Rydberg blockade on a 9-site fragment of the face-centred cubic lattice, at detuning Δ = 6

Among 9 atoms, the blockaded pairs are 1–2, 1–4, 1–5, 1–7, 2–4, 2–5, 3–5, 3–9, 4–6, 4–7, 4–8, 5–7, 5–9, 6–8. No such pair may be doubly excited. In units of half the Rabi frequency, H = −Σ σˣᵢ − Δk on the allowed configurations, where k counts excited atoms and Δ = 6. Bound the lowest energy E₀.

Bounds, including those on Hψ/ψ, ⟨k⟩ and the cliques' levels, are rounded outwards (lower ones down, upper ones up). Widths come from the printed bounds.

Keeping the blockade only inside the cliques {1,2}, {3,5,9}, {4,6,8}, {7} enlarges the space, which can only lower the energy. Each clique is then a superatom whose drive grows as √size, with lowest level −(6 + √(36 + 4×3))/2 > −6.465, −(6 + √(36 + 4×2))/2 > −6.317 and −(6 + √(36 + 4×1))/2 > −6.163, so E₀ ≥ −2×6.465 − 6.317 − 6.163 = −25.41.

Off-diagonal elements are ≤ 0, so E₀ ≥ min Hψ/ψ for any ψ > 0 (Barta). The N(k) configurations with k excitations leave at most F(k) atoms free to be excited. Take ψ = 2.8ᵏ. Then Hψ/ψ (last column) is lowest for an excited set that leaves the most free:
k | N | such a set | its free atoms | F | −k/2.8 − 6k − 2.8F ≥
0 | 1 | {} | {1…9} | 9 | −25.2
1 | 9 | {3} | {1,2,4,6,7,8} | 6 | −23.16
2 | 22 | {2,7} | {3,6,8,9} | 4 | −23.92
3 | 16 | {2,3,7} | {6,8} | 2 | −24.68
4 | 4 | {2,3,6,7} | {} | 0 | −25.43
So this ψ gives E₀ ≥ −25.43. From above, ψ = 6.1ᵏ weights the rows by N×37.21ᵏ, mostly k = 3 (9.7%) and k = 4 (90.0%). The unrounded weights give ⟨k⟩ ≥ 3.896, so E₀ ≤ −(6 + 2/6.1)⟨k⟩ ≤ −24.65.

Now let ψ be any function of k. Barta gives E₀ ≥ −25.27 if every ratio r(k) = ψ(k+1)/ψ(k) has F(k)r(k) ≤ 25.27 − 6k − k/r(k−1). Rounding each down:
  r(0) = 25.27/9 → 2.807
  r(1) = (25.27 − 6 − 1/2.807)/6 → 3.152
  r(2) = (25.27 − 12 − 2/3.152)/4 → 3.158
  r(3) = (25.27 − 18 − 3/3.158)/2 → 3.16
and finally 25.27 − 24 − 4/3.16 ≈ 0.0042 ≥ 0. This is a tridiagonal eigenproblem with squared off-diagonals (k+1)F(k) = 9, 12, 12, 8. Rayleigh's upper bound replaces F(k) by its mean (k+1)N(k+1)/N(k), giving 9, 2²×22/9 ≈ 9.78, 3²×16/22 ≈ 6.55, 4²×4/16 ≈ 4.00.

Barta's and Rayleigh's bounds, each optimized separately, with parameters counted after symmetry and widths relative to the 0.957915 that driving provably gains below −24:
  ψ(k), from the two tridiagonal eigenvalues (4 parameters): [−25.2666, −24.6542], 64%
  a factor per excited atom (4 parameters): [−24.9703, −24.9579], 1.3%
  × a function of k (7 parameters): [−24.9591, −24.9579], 0.13%
  × a factor per free atom (10 parameters): [−24.957920, −24.957915], <0.001%
  × second-neighbour pair factors (12 parameters): [−24.957917, −24.957915], <0.001%
  eigenvector (all 52 configurations): [−24.957916, −24.957915]

Eigenvectors also give E₀ ≥ −23.9961 at Δ = 5.75 and −25.9226 at 6.25. By concavity in Δ, the ground state's ⟨k⟩ lies between 4(24.957915 − 23.9961) = 3.84726 and 4(25.9226 − 24.957915) = 3.85874. So a measurement finds one of the 4 maximum independent sets with probability ≥ ⟨k⟩ − 3 ≥ 0.84726 (numerically 0.86).